What does it cost to align the spins of Rn¹²⁺?

The radon ion Rn¹²⁺ has 74 electrons and a fixed nucleus, with H = Σᵢ(−½∇ᵢ² − 86/rᵢ) + W (continuum, nonrelativistic, atomic units), where W sums 1/rᵢⱼ over 2701 pairs. Bound the lowest energy E(S) at total spin S = 0, 6, 11, 17, 22, 28, 32, 36 and 37, and compare it with the ground state's, E₀.

Bounds, including those on the percentage cost of full polarization, are rounded outwards (lower ones down, upper ones up). Gaps and percentages come from the printed numbers.

The Hartree–Fock determinant [Xe] 4f¹⁴ 5d⁶ ⁵D gives E₀ ≤ −21825. A multiplet of spin S or more has a component with 37 + S electrons up and 37 − S down, which fill levels separately. Without W, shell n holds n² of each at −3698/n²:

S | up, by shell | down, by shell | Σ 1/(2n²) | E(S) ≥
0 | 1 + 4 + 9 + 16 + 7 | 1 + 4 + 9 + 16 + 7 | 107/25 | −31655
6 | 1 + 4 + 9 + 16 + 13 | 1 + 4 + 9 + 16 + 1 | 107/25 | −31655
11 | 1 + 4 + 9 + 16 + 18 | 1 + 4 + 9 + 12 | 847/200 | −31323
17 | 1 + 4 + 9 + 16 + 24 | 1 + 4 + 9 + 6 | 1667/400 | −30823
22 | 1 + 4 + 9 + 16 + 25 + 4 | 1 + 4 + 9 + 1 | 1177/288 | −30227
28 | 1 + 4 + 9 + 16 + 25 + 10 | 1 + 4 + 4 | 139/36 | −28557
32 | 1 + 4 + 9 + 16 + 25 + 14 | 1 + 4 | 133/36 | −27325
36 | 1 + 4 + 9 + 16 + 25 + 18 | 1 | 13/4 | −24037
37 | 1 + 4 + 9 + 16 + 25 + 19 | 0 | 199/72 | −20442

This already excludes S = 37 for the ground state. Smearing the 74 electrons to Gaussians of width s lowers their repulsion, and their difference from a screening charge (charges q shaped like exp(−r²/a²)) has a positive Coulomb energy. Dropping that square gives Onsager's inequality W ≥ Σᵢu(rᵢ) − D, with u(r) = maxₛ[Σq erf(r/√(a² + s²))/r − 1/(√(2π)s)] and D = ΣΣqq′/√(π(a² + a′²)). That leaves independent electrons, whose lowest levels we add up. In −½∇² − 86/r + u with no condition on the spin, (q, a) = (3.6, 0.024), (13.9, 0.087), (32.3, 0.26), (24.1, 0.66) gives D ≤ 7983.52 and, per electron, the lower bounds 1s² −3242.79, 2s² −564.36, 2p⁶ −546.58, 3s² −145.34, 3p⁶ −136.40, 3d¹⁰ −119.27, 4s² −41.03, 4p⁶ −36.92, 4d¹⁰ −29.18, 4f¹⁴ −18.49, 5s² −13.96, 5p⁶ −12.38, 5d⁶ −9.58, so E₀ ≥ −14209.48 − 7983.52 ≥ −22193.

Refitting the screening for each S, and taking a determinant of that spin, brackets each excitation energy:

S | determinant | E(S) ≤ | E(S) ≥ | E(S) − E₀
0 | [Xe] 4f¹⁴ 5d⁶ | −21824 | −22193 | 0 to 369
6 | [Kr] 4d¹⁰ 4f¹⁴ 5s² 5p³ 5d⁵ 5f³ 6s | −21806 | −22172 | 0 to 387
11 | [Kr] 4d¹⁰ 4f¹⁰ 5s 5p³ 5d⁵ 5f⁷ 6s 6p | −21750 | −22107 | 0 to 443
17 | [Kr] 4d⁷ 4f⁷ 5s 5p³ 5d⁵ 5f⁷ 6s 6p³ 6d⁴ | −21615 | −21958 | 0 to 578
22 | [Ar] 3d¹⁰ 4s² 4p³ 4d⁵ 4f⁷ 5s 5p³ 5d⁵ 5f⁷ 5g⁴ 6s 6p³ 6d⁵ | −21433 | −21761 | 64 to 760
28 | [Ar] 3d⁵ 4s 4p³ 4d⁵ 4f⁷ 5s 5p³ 5d⁵ 5f⁷ 5g⁹ 6s 6p³ 6d⁵ 6f | −20715 | −21010 | 815 to 1478
32 | [Ne] 3s 3p³ 3d⁵ 4s 4p³ 4d⁵ 4f⁷ 5s 5p³ 5d⁵ 5f⁷ 5g⁹ 6s 6p³ 6d⁵ 6f⁵ | −20058 | −20324 | 1501 to 2135
36 | 1s² 2s 2p³ 3s 3p³ 3d⁵ 4s 4p³ 4d⁵ 4f⁷ 5s 5p³ 5d⁵ 5f⁷ 5g⁹ 6s 6p³ 6d⁵ 6f⁷ 7s 7p | −17619 | −17826 | 3999 to 4574
37 | 1s 2s 2p³ 3s 3p³ 3d⁵ 4s 4p³ 4d⁵ 4f⁷ 5s 5p³ 5d⁵ 5f⁷ 5g⁹ 6s 6p³ 6d⁵ 6f⁷ 7s 7p² | −14272 | −14446 | 7379 to 7921

Here are the certificates for four of these rows. For S = 17, (q, a) = (3.8, 0.025), (14.6, 0.09), (28.6, 0.26), (26.3, 0.83) and D ≤ 7245.64 (the unrounded sum of self-energies near 230, 945, 1255, 332 and cross terms near 670, 469, 136, 1712, 519, 976). For S = 22, (q, a) = (3.3, 0.023), (12.5, 0.082), (24.8, 0.22), (32.4, 0.76) and D ≤ 6971.76 (the unrounded sum of self-energies near 189, 760, 1115, 551 and cross terms near 547, 417, 159, 1490, 598, 1146). For S = 32, (q, a) = (3.2, 0.023), (11, 0.078), (23.8, 0.27), (35.1, 0.8) and D ≤ 5921.30 (the unrounded sum of self-energies near 178, 619, 837, 614 and cross terms near 488, 317, 158, 1051, 542, 1116). For S = 37, (q, a) = (3.4, 0.037), (12.9, 0.13), (29.7, 0.38), (27.5, 0.98) and D ≤ 4999.56 (the unrounded sum of self-energies near 125, 511, 926, 308 and cross terms near 366, 298, 108, 1076, 405, 877). Lower bounds on the filled levels:

subshell | S = 17 | S = 22 | S = 32 | S = 37
1s | 1↑ 1↓ −3257.39 | 1↑ 1↓ −3265.33 | 1↑ 1↓ −3307.97 | 1↑ −3403.15
2s | 1↑ 1↓ −578.43 | 1↑ 1↓ −585.55 | 1↑ 1↓ −622.83 | 1↑ −671.14
2p | 3↑ 3↓ −560.59 | 3↑ 3↓ −568.08 | 3↑ 3↓ −606.61 | 3↑ −662.02
3s | 1↑ 1↓ −158.85 | 1↑ 1↓ −164.32 | 1↑ −188.48 | 1↑ −208.50
3p | 3↑ 3↓ −149.98 | 3↑ 3↓ −155.59 | 3↑ −180.93 | 3↑ −203.02
3d | 5↑ 5↓ −133.03 | 5↑ 5↓ −138.92 | 5↑ −167.22 | 5↑ −192.28
4s | 1↑ 1↓ −51.11 | 1↑ 1↓ −54.69 | 1↑ −65.36 | 1↑ −73.72
4p | 3↑ 3↓ −47.02 | 3↑ −50.64 | 3↑ −61.64 | 3↑ −70.61
4d | 5↑ 2↓ −39.38 | 5↑ −43.09 | 5↑ −54.91 | 5↑ −64.54
4f | 7↑ −29.14 | 7↑ −33.03 | 7↑ −46.34 | 7↑ −55.78
5s | 1↑ −18.82 | 1↑ −20.05 | 1↑ −24.11 | 1↑ −27.50
5p | 3↑ −17.05 | 3↑ −18.23 | 3↑ −22.30 | 3↑ −25.82
5d | 5↑ −13.84 | 5↑ −14.95 | 5↑ −19.02 | 5↑ −22.57
5f | 7↑ −9.84 | 7↑ −10.83 | 7↑ −14.77 | 7↑ −17.96
5g | empty | 9↑ −6.78 | 9↑ −9.69 | 9↑ −12.22
6s | 1↑ −8.41 | 1↑ −8.82 | 1↑ −10.04 | 1↑ −11.38
6p | 3↑ −7.67 | 3↑ −8.07 | 3↑ −9.24 | 3↑ −10.57
6d | 4↑ −6.40 | empty | 5↑ −7.83 | 5↑ −9.04
6f | empty | empty | 5↑ −6.08 | 7↑ −7.00
7s | empty | empty | empty | 1↑ −5.84
7p | empty | empty | empty | 2↑ −5.47

So E(17) ≥ −14712.11 − 7245.64 ≥ −21958, E(22) ≥ −14788.93 − 6971.76 ≥ −21761, E(32) ≥ −14401.86 − 5921.30 ≥ −20324 and E(37) ≥ −9445.60 − 4999.56 ≥ −14446. As −21761 > −21825, every ground state of Rn¹²⁺ has S ≤ 21. S = 17 is not excluded: its determinant is 210 above the best one, but its gap is 343. Between neighbouring rows the bounds prove E(22) < E(28), E(28) < E(32), E(32) < E(36) and E(36) < E(37).

Each gap, split by evaluating the steps in the determinant, against its exchange energy X (uncertified):

S | gap | smearing loss | dropped square | the rest | X | gap/X
0 | 369 | 160 | 206 | 3 | 381 | 0.97
6 | 366 | 159 | 204 | 3 | 380 | 0.96
11 | 357 | 154 | 200 | 3 | 377 | 0.95
17 | 343 | 148 | 192 | 3 | 369 | 0.93
22 | 328 | 140 | 185 | 3 | 368 | 0.89
28 | 295 | 124 | 168 | 3 | 354 | 0.83
32 | 266 | 110 | 153 | 3 | 348 | 0.76
36 | 207 | 83 | 122 | 2 | 322 | 0.64
37 | 174 | 63 | 108 | 3 | 300 | 0.58

From S = 0 to 37 the antiparallel pairs, which no Fermi hole keeps apart, go from 1369 to 0, and the smearing loss from 42% to 21% of X. Full polarization costs between 33.8% and 35.7% of the total binding energy.